Sharing the field among bonds: the XYZ model in a field on a graph of five sites and seven bonds

Each site has a spin ½ with Pauli matrices X, Y, Z, and a string is a product of these. Enclose the lowest eigenvalue E₀ of
  (a) H = −2X₁X₂ + Y₁Y₂ − 4X₁X₃ − 2Y₁Y₃ − 4X₁X₄ − 2Y₁Y₄ − 2X₂X₅ + Y₂Y₅ − 2X₃X₄ − Y₃Y₄ + 2Z₃Z₄ − 4X₃X₅ − 2Y₃Y₅ − 4X₄X₅ − 2Y₄Y₅ − 8Z₁ − 8Z₂ − 4Z₃ − 4Z₄ − 8Z₅
  (b) H = −2X₁X₂ + Z₁Z₂ − 4X₁X₃ + Z₁Z₃ − 4X₁X₄ − Y₁Y₄ − Z₁Z₄ − 2X₂X₅ + Z₂Z₅ − 4X₃X₄ − Y₃Y₄ + 2Z₃Z₄ − 4X₃X₅ − Y₃Y₅ − Z₃Z₅ − 4X₄X₅ + Z₄Z₅ − 4Z₁ − 8Z₂ − 8Z₃ − 8Z₄ − 4Z₅

Bounds are rounded outwards (lower ones down, upper ones up). Percentages come from the rounded numbers as printed.

(a) Giving each term its own lowest eigenvalue, E₀ ≥ −67. On one bond, ZZ = q = ±1 is conserved, so YY = −qXX and the second Z is q times the first. That leaves two anticommuting strings, so xXX + yYY + zZZ with fields −b and −b′ has the lowest level qz − √((x − qy)² + (b + qb′)²), listed below for q = 1 and then −1. Each site's field may be divided among its bonds so as to raise the total. Split H into the left sides of
  −2X₁X₂ + Y₁Y₂ + (1/2)Z₁ − 4Z₂ ≥ min(−√(3² + (7/2)²), −√(1² + (9/2)²)) = −√85/2
  −4X₁X₃ − 2Y₁Y₃ − (7/2)Z₁ − 2Z₃ ≥ min(−√(2² + (11/2)²), −√(6² + (3/2)²)) = −3√17/2
  −4X₁X₄ − 2Y₁Y₄ − 5Z₁ − (3/2)Z₄ ≥ min(−√(2² + (13/2)²), −√(6² + (7/2)²)) = −√193/2
  −2X₂X₅ + Y₂Y₅ − 4Z₂ ≥ min(−√(3² + 4²), −√(1² + 4²)) = −5
  −2X₃X₄ − Y₃Y₄ + 2Z₃Z₄ − (1/2)Z₄ ≥ min(2 − √(1² + (1/2)²), −2 − √(3² + (1/2)²)) = −2 − √37/2
  −4X₃X₅ − 2Y₃Y₅ − 2Z₃ − 4Z₅ ≥ min(−√(2² + 6²), −√(6² + 2²)) = −2√10
  −4X₄X₅ − 2Y₄Y₅ − 2Z₄ − 4Z₅ ≥ −2√10
So E₀ ≥ −7 − 4√10 − 3√17/2 − √37/2 − √85/2 − √193/2 ≥ −40.4312.

For an upper bound, take these blocks side by side (unnormalized, with Z = 1 on ↑):
  7|↑↑⟩ + |↑↓⟩ + 3|↓↑⟩ + |↓↓⟩ on sites 1 and 2, with ⟨X₁⟩ = 11/15, ⟨Y₁⟩ = ⟨Y₂⟩ = 0, ⟨Z₁⟩ = 2/3, ⟨X₂⟩ = ⟨X₁X₂⟩ = 1/3, ⟨Z₂⟩ = 14/15, ⟨Y₁Y₂⟩ = −2/15
  6|↑↑↑⟩ + 4|↑↑↓⟩ + 6|↑↓↑⟩ + 2|↑↓↓⟩ + 6|↓↑↑⟩ + 2|↓↑↓⟩ + 3|↓↓↑⟩ + |↓↓↓⟩ on sites 3, 4 and 5, with ⟨X₃⟩ = ⟨X₄⟩ = 64/71, ⟨Y₃⟩ = ⟨Y₄⟩ = ⟨Y₅⟩ = 0, ⟨Z₃⟩ = ⟨Z₄⟩ = 21/71, ⟨X₅⟩ = 51/71, ⟨Z₅⟩ = 46/71, ⟨X₃X₄⟩ = 62/71, ⟨X₃X₅⟩ = ⟨X₄X₅⟩ = 48/71, ⟨Y₃Y₄⟩ = 18/71, ⟨Y₃Y₅⟩ = ⟨Y₄Y₅⟩ = 12/71, ⟨Z₃Z₄⟩ = −9/71
A term's mean is the product of its parts' means in the blocks. This gives ⟨H⟩ = −2·(1/3) − 2/15 − 4·(11/15)·(64/71) − 4·(11/15)·(64/71) − 2·(1/3)·(51/71) − 2·(62/71) − 18/71 + 2·(−9/71) − 4·(48/71) − 2·(12/71) − 4·(48/71) − 2·(12/71) − 8·(2/3) − 8·(14/15) − 4·(21/71) − 4·(21/71) − 8·(46/71) ≤ −35.2544.

Hence −40.4312 ≤ E₀ ≤ −35.2544, a gap of 15% of the trial energy's depth below the spectrum's mean (at 0). Numerically (uncertified) E₀ ≈ −37.0588, so the lower bound has 65% of the slack.

(b) Term by term, E₀ ≥ −67. Split H into the left sides of
  −2X₁X₂ + Z₁Z₂ − Z₁ − (11/2)Z₂ ≥ min(1 − √(2² + (13/2)²), −1 − √(2² + (9/2)²)) = −1 − √97/2
  −4X₁X₃ + Z₁Z₃ − 2Z₁ − (5/2)Z₃ ≥ min(1 − √(4² + (9/2)²), −1 − √(4² + (1/2)²)) = −1 − √65/2
  −4X₁X₄ − Y₁Y₄ − Z₁Z₄ − Z₁ − (3/2)Z₄ ≥ min(−1 − √(3² + (5/2)²), 1 − √(5² + (1/2)²)) = −1 − √61/2
  −2X₂X₅ + Z₂Z₅ − (5/2)Z₂ − (3/2)Z₅ ≥ min(1 − √(2² + 4²), −1 − √(2² + 1²)) = 1 − 2√5
  −4X₃X₄ − Y₃Y₄ + 2Z₃Z₄ − (9/2)Z₃ − 4Z₄ ≥ min(2 − √(3² + (17/2)²), −2 − √(5² + (1/2)²)) = −2 − √101/2
  −4X₃X₅ − Y₃Y₅ − Z₃Z₅ − Z₃ − (1/2)Z₅ ≥ min(−1 − √(3² + (3/2)²), 1 − √(5² + (1/2)²)) = −1 − 3√5/2
  −4X₄X₅ + Z₄Z₅ − (5/2)Z₄ − 2Z₅ ≥ −1 − √65/2
So E₀ ≥ −6 − 7√5/2 − √61/2 − √65 − √97/2 − √101/2 ≥ −35.7430.

For an upper bound, take these blocks side by side:
  3|↑⟩ − 2|↓⟩ on site 1, with ⟨X₁⟩ = −12/13, ⟨Y₁⟩ = 0, ⟨Z₁⟩ = 5/13
  5|↑↑⟩ − 3|↑↓⟩ − |↓↑⟩ + |↓↓⟩ on sites 2 and 5, with ⟨X₂⟩ = −4/9, ⟨Z₂⟩ = 8/9, ⟨X₅⟩ = −8/9, ⟨Y₅⟩ = 0, ⟨Z₅⟩ = ⟨X₂X₅⟩ = ⟨Z₂Z₅⟩ = 4/9
  7|↑↑⟩ − 4|↑↓⟩ − 4|↓↑⟩ + 2|↓↓⟩ on sites 3 and 4, with ⟨X₃⟩ = ⟨X₄⟩ = −72/85, ⟨Y₃⟩ = ⟨Y₄⟩ = 0, ⟨Z₃⟩ = ⟨Z₄⟩ = 9/17, ⟨X₃X₄⟩ = 12/17, ⟨Y₃Y₄⟩ = 4/85, ⟨Z₃Z₄⟩ = 21/85
This gives ⟨H⟩ = −2·(−12/13)·(−4/9) + (5/13)·(8/9) − 4·(−12/13)·(−72/85) + (5/13)·(9/17) − 4·(−12/13)·(−72/85) − (5/13)·(9/17) − 2·(4/9) + 4/9 − 4·(12/17) − 4/85 + 2·(21/85) − 4·(−72/85)·(−8/9) − (9/17)·(4/9) − 4·(−72/85)·(−8/9) + (9/17)·(4/9) − 4·(5/13) − 8·(8/9) − 8·(9/17) − 8·(9/17) − 4·(4/9) ≤ −34.4762.

Hence −35.7430 ≤ E₀ ≤ −34.4762, a gap of 3.7% of the trial energy's depth below the spectrum's mean (at 0). Numerically E₀ ≈ −34.6917, so the lower bound has 83% of the slack.